Is there a gap in a qubit chain with the moves 001 ↔ 100 and 101 ↔ 110?

Each site of an infinite chain has the states |0⟩, |1⟩, and H = Σhᵢ, where hᵢ acts on 3 consecutive sites as P₁ + P₂ + P₃, with orthogonal projectors on
P₁: |001⟩ + |100⟩
P₂: |101⟩ + 2|110⟩
P₃: the span of |010⟩, |011⟩, |111⟩
Bound Δ, the infimum of the positive spectrum over all finite defects and domain walls between zero-energy states.

All bounds are rounded outwards (lower ones down, upper ones up). The percentage width comes from the printed bounds, as does the percentage after “at least”, which is rounded down.

The moves conserve the count N(1). Up to period 3, the repeating pattern on which no term acts is 0.

Upper bounds. H maps a finite defect in such patterns only to other shapes and positions of it, and any positive level among these is at least Δ (z is the Bloch phase per step, tried at ±1). A search of hundreds of defects for low levels gave this example:
- …000 1 000… only hops, in steps of 2. On it 2H = 4 + z + z⁻¹. At z = −1 this is 1.

On 4 sites, h₁+h₂ splits the strings on which it acts into connected classes:
0001 0100 (and 1 more with this spectrum): [[1,1], [1,3]]/2, characteristic polynomial 2x² − 4x + 1, eigenvalues (2 − √2)/2, (2 + √2)/2
0011 1001 1010 1100: [[15,5,0,0], [5,10,0,5], [0,0,12,4], [0,5,4,13]]/10, characteristic polynomial (x − 1)(x − 2)(20x² − 40x + 13), eigenvalues (10 − √35)/10, 1, (10 + √35)/10, 2
0101 0110: [[6,2], [2,9]]/5, eigenvalues 1, 2
0111 (and 1 more with this spectrum): 2
1011 1101 1110: [[6,2,0], [2,5,2], [0,2,9]]/5, eigenvalues 3/5, 7/5, 2

On 5 sites, h₁+h₂+h₃ has these lowest classes:
00001 00100 10000: [[1,1,0], [1,4,1], [0,1,1]]/2, characteristic polynomial (2x − 1)(2x² − 5x + 1), eigenvalues (5 − √17)/4, 1/2, (5 + √17)/4
00010 01000: [[3,1], [1,3]]/2, eigenvalues 1, 2
00011 01001 01010 01100: [[15,5,0,0], [5,20,0,5], [0,0,22,4], [0,5,4,23]]/10, characteristic polynomial 20x⁴ − 160x³ + 463x² − 572x + 253, eigenvalues 1.11, 1.75, 2.25, 2.89
00101 00110 10001 10010 10100 11000: [[17,4,5,0,0,0], [4,23,0,5,0,0], [5,0,10,0,5,0], [0,5,0,20,0,5], [0,0,5,0,17,4], [0,0,0,5,4,13]]/10, characteristic polynomial 400x⁶ − 4000x⁵ + 15920x⁴ − 32040x³ + 34035x² − 17840x + 3536, eigenvalues 0.496, 0.949, 1.47, 2.10, …
00111 10011 10101 10110 11001 11010 11100: [[25,5,0,0,0,0,0], [5,20,0,0,5,0,0], [0,0,14,4,4,0,0], [0,0,4,20,0,4,0], [0,5,4,0,18,0,5], [0,0,0,4,0,20,4], [0,0,0,0,5,4,23]]/10, eigenvalues 0.902, 1.28, 1.65, 2.10, …
01011 01101 01110: [[11,2,0], [2,10,2], [0,2,14]]/5, eigenvalues 8/5, 12/5, 3
10111 11011 11101 11110: [[11,2,0,0], [2,10,2,0], [0,2,10,2], [0,0,2,14]]/5, characteristic polynomial (x − 2)(x − 3)(25x² − 100x + 92), eigenvalues (10 − 2√2)/5, 2, (10 + 2√2)/5, 3

A short certificate, checked exactly, is M = 0.47{h₁,h₂} + 0.53{h₂,h₃} + {h₁,h₃} + ΣᵢΣ_P aᵢ(P) Pᵢ ≥ 0, where h = ΣP:
projector | a₁, a₂, a₃ | 1 − Σa
P₁ | 0.5, −0.88, 0.63 | 0.75
P₂ | 1.4, −0.8, −0.35 | 0.75
P₃ | 0.05, 0.24, −0.04 | 0.75
The anticommutators have total weight 1 at each distance up to 2, as in H², and farther terms commute and have products ≥ 0. So the translates of M add up to at most H² − 0.75H, and Δ ≥ 0.75.

Lower bounds. Let εₘ be the least nonzero level of m consecutive terms with open ends. Terms more than 2 apart commute, so their products are ≥ 0, and ‖h‖ ≤ 1. Squaring the block and adding its translates, as Knabe did, then gives Δ ≥ (mεₘ − 2²)/(m − 2), which no length below makes positive. More flexibly, a semidefinite program makes Σᵢⱼhᵢhⱼ/(m − |i − j|) − γΣhᵢ/m + Y⊗1 − 1⊗Y ≥ 0 on the block, where Y acts on the excited states of m − 1 terms, within each class of strings that they connect. Over all translates Y cancels and only distant products are missing, so H² ≥ γH and Δ ≥ γ.
m | largest matrix | εₘ ≥ | in the class of | unknowns in Y | γ | seconds
3 | 7 | 0.2192 | 00001 | 27 | 0.999999 | 0.06
4 | 13 | 0.3285 | 000001 | – | not run | 0.01
5 | 24 | 0.2928 | 0000001 | – | not run | 0.01
6 | 46 | 0.3327 | 00000001 | – | not run | 0.02
7 | 86 | 0.3192 | 000000001 | – | not run | 0.04
8 | 166 | 0.3332 | 0000000001 | – | not run | 0.1
9 | 314 | 0.3285 | 00000000001 | – | not run | 0.3

What mattered at m = 3. Each version of that inequality is limited by a worst block state (uncertified), whose products at distance 0, 1, … add up to about the best γ, in units of its energy. With Y = 0 it has 50, ≈0, 50% of its energy on successive terms, whereas Y forces equal shares.
version | % of its energy in the leading parts of h | products by distance | γ
Y = 0 | P₁: 100 | 1.000, ≈0, −1.500 | none
full | P₃: 100 | 1.000, ≈0, ≈0 | 0.999999

So 0.999999 ≤ Δ ≤ 1, a width of under 0.001% of the upper bound. The level ε₉ ≤ 0.3286, with 29, 16, 2, 3, ≈0, 3, 2, 16, 29% of its energy on successive terms, lies at least 67% below Δ: the ends put it inside the bulk gap.